H₂⁺ at a bond length of 1 in a trap: finding a lower bound with a short, complete proof

An electron moves around two fixed nuclei on the z axis: A, of charge 1, at z = −0.5, and B, of charge 1, at z = 0.5. Its distances are a from A, b from B and r from the origin. A harmonic trap of frequency 0.8 is centred on the origin. E is the ground-state energy. In atomic units, without the constant Coulomb energy between A and B,
  H = −∇²/2 + V, with V = −1/a − 1/b + 8r²/25.
A large variational calculation gives a computed E, which guides the searches but is not used in the proofs. The task is to prove a lower bound without a basis set, and to find an upper bound.

Use the prolate spheroidal coordinates λ = a + b and μ = a − b, and let p = λ² − μ², so that λ ≥ 1, −1 ≤ μ ≤ 1 and V = 2(−1 + λ² + μ²)/25 − 4λ/p. The lowest state is unique and has no nodes, so it is a function of λ and μ that is even in μ. With Δ = ∇²,
  |∇λ|² = 4(λ² − 1)/p, |∇μ|² = 4(1 − μ²)/p, ∇λ·∇μ = 0, Δλ = 8λ/p, Δμ = −8μ/p.

The local energy of φ = exp(−S) is
  W = Hφ/φ = V + ΔS/2 − |∇S|²/2.
For any state ψ of this form, integration by parts gives ⟨ψ|H − W|ψ⟩ = ∫|∇ψ − ψ∇φ/φ|²/2 ≥ 0, so E ≥ inf W (Barta's inequality). Here S must be finite inside the region. It may have cusps, but no kink across a surface, which would add a delta function to W. To be checked by hand, the proof must be short, so allow at most 20 terms in the numerator of W minus a constant, as one fraction in λ and μ. Limits are for ε → 0⁺. Proved bounds are rounded outwards.

A beam search adds simple terms to S one at a time, within that limit, with constants sized from the variational calculation. At each step it keeps up to three forms of S, judged by their gap to the computed E and the length of the numerator, and in all it tries about 40. The steps below retrace the winning form, and show in hindsight that all but the last fall short of the final bound. Each new term is compared with others that are picked afterwards, from those that do clearly worse, or from the best few of those that are too long for the search.

Start with S = αλ, for which
  W = −2α²(λ² − 1)/p + 2(−1 + λ² + μ²)/25 + 4(α − 1)λ/p.
A search over simple configurations finds a few that bound inf W from above.
  At λ = 1, μ = 1 − ε (at B), εW tends to C₁ = 2α − 2, which must not be negative.
  At λ = 2, μ = 1 (on the axis, 0.50 from B), W is W₁ = −2α² + 8α/3 − 176/75.
So inf W ≤ W₁ + C₁/2 = −2α² + 11α/3 − 251/75 = −2999/1800 − (12α − 11)²/72. Whatever the coefficients, that is at most −1.66.

Some candidates for a term βf, with all the coefficients optimized (computed):
  f | terms in the numerator | best β | inf W
  μ⁴/λ | 13 | −0.10 | −1.47
  μ²/(5 + λ) | 19 | −0.74 | −1.30
  μ²/(0.5 + μ²) | 22 | −0.16 | −1.61
  ln(5 + λ + μ) + ln(5 + λ − μ) | 24 | 4.3 | −1.74
  λμ⁴ | 12 | −0.036 | −1.44
Another candidate within the limit, ln(10 + λ² − μ²), does better at this step. But the winning form has f = μ²/(5 + λ), for which Δf = (8(1 − 3μ²)/(5 + λ) − 8λμ²/(5 + λ)² + 8μ²(λ² − 1)/(5 + λ)³)/p, so that S = αλ + βμ²/(5 + λ) and
  W = 2(−1 + λ² + μ²)/25 + 4(α − 1)λ/p + 4β(1 − μ²)/(p(5 + λ)) − 8βμ²/(p(5 + λ)) − 8β²μ²(1 − μ²)/(p(5 + λ)²) − 4βλμ²/(p(5 + λ)²) + 4βμ²(λ² − 1)/(p(5 + λ)³) − 2(α − βμ²/(5 + λ)²)²(λ² − 1)/p.
A search over simple configurations finds a few that bound inf W from above.
  At λ = 1.5, μ = 0 (in the midplane), W is W₁ = −10α²/9 + 8α/3 + 32β/117 − 77/30.
  At λ = 2, μ = 1 (on the axis, 0.50 from B), W is W₂ = −2α² + 4αβ/49 − 2β²/2401 + 8α/3 − 436β/1029 − 176/75.
So inf W ≤ 9W₁/16 + 7W₂/16 = −3α²/2 + αβ/28 − β²/2744 + 8α/3 − 241β/7644 − 5929/2400, which is concave. Whatever the coefficients, that is at most −1.28.

Some candidates for a term γf, with all the coefficients optimized (computed):
  f | terms in the numerator | best γ | inf W
  ln(5 + λ + μ) + ln(5 + λ − μ) | 44 | −2.5 | −1.156
  ln(λ) | 22 | −0.17 | −1.225
  ln(5 + λ) | 19 | −4.0 | −1.178
The winning form has f = ln(5 + λ), for which Δf = (8λ/(5 + λ) − 4(λ² − 1)/(5 + λ)²)/p, so that S = αλ + βμ²/(5 + λ) + γ ln(5 + λ).
The optimum has α ≈ 1.49, β ≈ −0.732 and γ ≈ −4.00. To leave room to round the coefficients, aim for E ≥ −1.19. No short proof of that is found, so settle for E ≥ −1.2. The best bound proved along the way is E ≥ −1.19, with S = 3λ/2 − 3μ²/(4(5 + λ)) − 4 ln(5 + λ), but its proof is not short enough to check by hand.

Round the coefficients to fractions one at a time, optimizing the rest again. Repeat with larger denominators, and keep the shortest proof found. With S = 3λ/2 − 3μ²/(4(5 + λ)) − 4 ln(5 + λ),
  ∂S/∂λ = 3/2 − 4/(5 + λ) + 3μ²/(4(5 + λ)²) = (70 + 44λ + 6λ² + 3μ²)/(4(5 + λ)²)
  ∂S/∂μ = −3μ/(2(5 + λ))
  ΔS = (12λ − 2(3 + 16λ − 9μ²)/(5 + λ) − 2(8 − 8λ² − 3λμ²)/(5 + λ)² + 6(μ² − λ²μ²)/(5 + λ)³)/p
Multiply W + 1.2 by D = 200(5 + λ)⁴(λ² − μ²), which is positive, one part at a time:
  D(V + 1.2) = −500000λ − 260000λ² − 140000μ² − 8000λ³ − 112000λμ² + 27600λ⁴ − 33600λ²μ² − 10000μ⁴ + 11680λ⁵ − 4480λ³μ² − 8000λμ⁴ + 2624λ⁶ − 224λ⁴μ² − 2400λ²μ⁴ + 320λ⁷ − 320λ³μ⁴ + 16λ⁸ − 16λ⁴μ⁴
  DΔS/2 = −115000 + 289000λ + 389400λ² + 228000μ² + 147400λ³ + 150600λμ² + 22400λ⁴ + 30000λ²μ² + 1200λ⁵ + 1800λ³μ²
  D|∇S|²/2 = 25(70 + 44λ + 6λ² + 3μ²)²(λ² − 1) + 900μ²(1 − μ²)(5 + λ)²
    = −122500 − 154000λ + 53100λ² + 12000μ² + 140800λ³ + 2400λμ² + 68500λ⁴ + 10500λ²μ² − 22725μ⁴ + 13200λ⁵ + 6600λ³μ² − 9000λμ⁴ + 900λ⁶ + 900λ⁴μ² − 675λ²μ⁴
  N = D(W + 1.2) = 7500 − 57000λ + 76300λ² + 76000μ² − 1400λ³ + 36200λμ² − 18500λ⁴ − 14100λ²μ² + 12725μ⁴ − 320λ⁵ − 9280λ³μ² + 1000λμ⁴ + 1724λ⁶ − 1124λ⁴μ² − 1725λ²μ⁴ + 320λ⁷ − 320λ³μ⁴ + 16λ⁸ − 16λ⁴μ⁴
Using the symmetry, put λ = 1 + v, with 0 ≤ μ ≤ 1 and v ≥ 0. Then
  N = 8640 + 28512v + 87696μ² − 9072v² − 24336μ²v − 32024v³ + 11664μ⁴ − 48684μ²v² + 18080v⁴ − 3474μ⁴v − 13776μ²v³ + 17640v⁵ − 2781μ⁴v² − 1124μ²v⁴ + 4412v⁶ − 384μ⁴v³ + 448v⁷ − 16μ⁴v⁴ + 16v⁸
Rounding each coefficient down gives N ≥ 2Q, where
  Q = 4300 + 14000v + 43500μ² − 4550v² − 12500μ²v − 16500v³ + 5500μ⁴ − 24500μ²v² + 9000v⁴ − 1750μ⁴v − 7000μ²v³ + 8500v⁵ − 1400μ⁴v² − 600μ²v⁴ + 2200v⁶ − 195μ⁴v³ + 220v⁷ − 8μ⁴v⁴ + 8v⁸
    Its terms come closest to cancelling near v = 1.2, μ² = 1, so try simple squares, including some that are small there, and choose among them by linear programming:
    = 5(3 − 2v²)²(94 + 275v) + 100(2μ² − v²)²(70 + 20v + 20μ² + 7v²) + 40μ²(5 − 4v)²(7 + 6μ²) + (1 − μ²)(1300v + 28500μ² + 980v² + 195μ²v³ + 8μ²v⁴) + 10(1 − μ⁴)(15v + 800μ² + 4v²) + 70 + 175v + 70v² + 120v⁴ + 805μ²v³ + 1000v⁵ + 192μ²v⁴ + 1500v⁶ + 220v⁷ + 8v⁸
In the final forms, every term is a product of squares and of factors that are nonnegative in the allowed ranges, so W ≥ −1.2 everywhere, and E ≥ −1.2.

For an upper bound, try ψ = P exp(−S), with S = αλ and P a polynomial. With the parameters optimized (computed), a constant polynomial gives −1.0849.
For one more term in it, eight candidates are tried. The best, and a few of those that do clearly worse, would give:
  λ: −1.1007
  (1 − μ²)(λ² − 1): −1.0926
  λμ²: −1.0882
  λ²μ²: −1.0849
  λ²: −1.1021
Keep λ².

Take S = 5λ/3 and P = 3 + 2λ². By the variational principle E ≤ ⟨WP² + |∇P|²/2⟩/⟨P²⟩, where ⟨X⟩ is the mean of X with weight exp(−2S). Here
  W = V + ΔS/2 − |∇S|²/2 = 50/(9p) − 2/25 + 8λ/(3p) − 50λ²/(9p) + 2λ²/25 + 2μ²/25
  P² = 9 + 12λ² + 4λ⁴
  |∇P|²/2 = 32(λ⁴ − λ²)/p
The volume element is proportional to λ² − μ², with μ from 0 to 1 and λ from 1 to ∞. Every integrand is then a polynomial times exp(−kλ), and the integrals Aₙ of λⁿ exp(−kλ) obey Aₙ = A₀ + nAₙ₋₁/k.
With the exact means, ⟨P²⟩ ≈ 72.9914 and ⟨WP² + |∇P|²/2⟩ ≈ −80.4416, which proves E ≤ −1.1020.

Together, −1.2 ≤ E ≤ −1.1020, a window of 0.098.